Sturmian bounds for H₉⁸⁺ as a centred tetrahedron with a larger concentric tetrahedron

Nucleus 1 (charge 1) is at the origin; nuclei 2–5 (charge 1) are 1.2 from the origin along (1,1,1), (1,−1,−1), (−1,1,−1) and (−1,−1,1); nuclei 6–9 (charge 1) are 2.4 from the origin along (1,1,1), (1,−1,−1), (−1,1,−1) and (−1,−1,1). They are held fixed. An electron in ℝ³, at distances r₁, …, r₉ from them, has H = −½Δ − 1/r₁ − … − 1/r₉ in atomic units. We enclose its ground energy E.

Bounds are rounded outwards (lower ones down, upper ones up), and the ratios Mv/v up for E's lower bound and down for its upper one. Gaps and percentages of −E come from the printed bounds.

The point group Td makes the sites within {2–5} and {6–9} equivalent. The table gives the distances Rᵢⱼ, the potential of the other charges Zⱼ, and ⟨H⟩ (rounded up) in each nucleus's own 1s orbital. Distances, overlaps and matrices are shown rounded, but used unrounded.
site | to 1 | to 2–5 | to 6–9 | Σ Zⱼ/Rᵢⱼ | 1s energy
1 | – | 1.2 (×4) | 2.4 (×4) | 5.00 | −4.78
2 | 1.2 | 1.96 (×3) | 1.2, 3.02 (×3) | 4.19 | −4.25
6 | 2.4 | 1.2, 3.02 (×3) | 3.92 (×3) | 3.01 | −3.31
Site 1 gives E ≤ −4.78, and merging all 9 units of charge gives E ≥ −40.5.

In the inner product of −½Δ + k²/2, k/rᵢ = Σₙ Pᵢₙ/n, where Pᵢₙ projects on the n² Sturmians of shell n about site i (hydrogen orbitals, all with exponent k). So H ≥ −k²/2 exactly when K = Σ ZᵢPᵢₙ/n is at most k (Birman–Schwinger). Past shell N, replacing 1/n by 1/(N+1) raises K and gives a lower bound on E, while replacing it by 0 gives an upper bound. As Σₙ Pᵢₙ = 1, either leaves a finite matrix.

For N = 1, K ≤ 4.5 + ½Σ ZᵢPᵢ₁, and that sum's nonzero eigenvalues are those of Mᵢⱼ = S(Rᵢⱼ)Zⱼ, with the overlap S(R) = (1+kR)e^(−kR). For a positive v, the top one lies between the least and greatest (Mv)ᵢ/vᵢ (Collatz–Wielandt). At k = 5.1, S(1.2) = 0.016, S(1.96) = 0.00050 and the rest are under 0.0005. Here are M, with its columns summed over equivalent sites, and a v:
M | 1 | 2–5 | 6–9 | v | Mv/v
1 | 1 | 0.063 | <0.001 | 1 | 1.063
2 | 0.016 | 1.002 | 0.016 | 1 | 1.033
6 | <0.001 | 0.016 | 1.000 | 1 | 1.016
So K ≤ 4.5 + 1.063/2 ≤ 5.1, and E ≥ −13.005.
For the upper bound, K ≥ Σ ZᵢPᵢ₁. At k = 1.95, S(1.2) = 0.322, S(1.96) = 0.106, S(2.4) = 0.053, S(3.02) = 0.019 and S(3.92) = 0.0041. Here are M, with its columns summed over equivalent sites, and a v:
M | 1 | 2–5 | 6–9 | v | Mv/v
1 | 1 | 1.287 | 0.211 | 16 | 1.950
2 | 0.322 | 1.317 | 0.379 | 11 | 1.957
6 | 0.053 | 0.379 | 1.012 | 5 | 2.014
So K reaches 1.950 ≥ 1.95, and E ≤ −1.90125.

More shells, with k tuned, give these bounds in interval arithmetic. Only functions invariant under Td are needed, as the ground state is positive.
N | functions | tail 9/(N+1) | lower | upper | gap/(−E) | time
1 | 3 | 9/2 | −12.6 | −1.9 | 204% | 50 ms
2 | 8 | 3 | −7.24 | −2.93 | 82% | 40 ms
3 | 15 | 9/4 | −5.84 | −3.84 | 38% | 30 ms
4 | 27 | 9/5 | −5.44 | −4.47 | 18% | 40 ms
6 | 65 | 9/7 | −5.28 | −5.14 | 2.7% | 50 ms
8 | 128 | 1 | −5.262 | −5.230 | 0.61% | 70 ms
12 | 350 | 9/13 | −5.2546 | −5.2465 | 0.15% | 0.1 s
16 | 743 | 9/17 | −5.2530 | −5.2493 | 0.070% | 0.6 s
20 | 1354 | 3/7 | −5.2524 | −5.2504 | 0.038% | 2.7 s
From N = 12 to 20 the gap falls like N^−2.7. The upper bound passes site 1's −4.78 by N = 6. An uncertified Ritz calculation in 387 Gaussians gives −5.2516.

A cut only misprices the weight beyond it. Here, uncertified, are the N = 20 trial state's weights ⟨Pᵢₙ⟩ in percent, the Gaussians' ⟨1/rᵢ⟩ = −∂E/∂Zᵢ, and the same derivative of the N = 2 lower bound.
site | n=1 | 2 | 3 | 4 | 5 | 6 | 7 | n>7 | ⟨1/rᵢ⟩ | at N=2
1 | 46.9 | 39.4 | 10.5 | 2.4 | 0.5 | <0.1 | 0.1 | 0.2 | 1.39 | 2.24
2 | 10.6 | 24.7 | 36.4 | 22.9 | 3.5 | 0.5 | 0.5 | 0.9 | 0.817 | 1.43
6 | 0.3 | 2.3 | 9.2 | 21.9 | 30.8 | 23.7 | 7.4 | 4.4 | 0.423 | 1.13
So ⟨−½Δ⟩ ≈ −5.252 + 1.39 + 4×0.817 + 4×0.423 ≈ 1.1. Cutting only some sites from 16 shells to 2 drops the lower bound from −5.253 to −6.492 for {6–9} (24% of −E), −5.530 for {2–5} (5.3%) and −5.261 for {1} (0.15%).

Multiplying every length by t, at N = 16, with the nuclear repulsion U ≥ 16.89/t:
t | E | gap/(−E) | E + U at least
0.25 | [−14.3646, −14.3629] | 0.012% | 53.1
0.5 | [−8.9164, −8.9141] | 0.026% | 24.8
0.75 | [−6.5749, −6.5720] | 0.044% | 15.9
1 | [−5.2530, −5.2493] | 0.070% | 11.6
1.25 | [−4.3982, −4.3936] | 0.10% | 9.11
1.5 | [−3.7983, −3.7927] | 0.15% | 7.46
2 | [−3.0111, −3.0027] | 0.28% | 5.43
E rises with t (Lieb–Simon), so each row's lower bound holds out to the next, starting from −40.5 at t = 0. That keeps E + U above hydrogen's −0.5 for all t ≤ 2.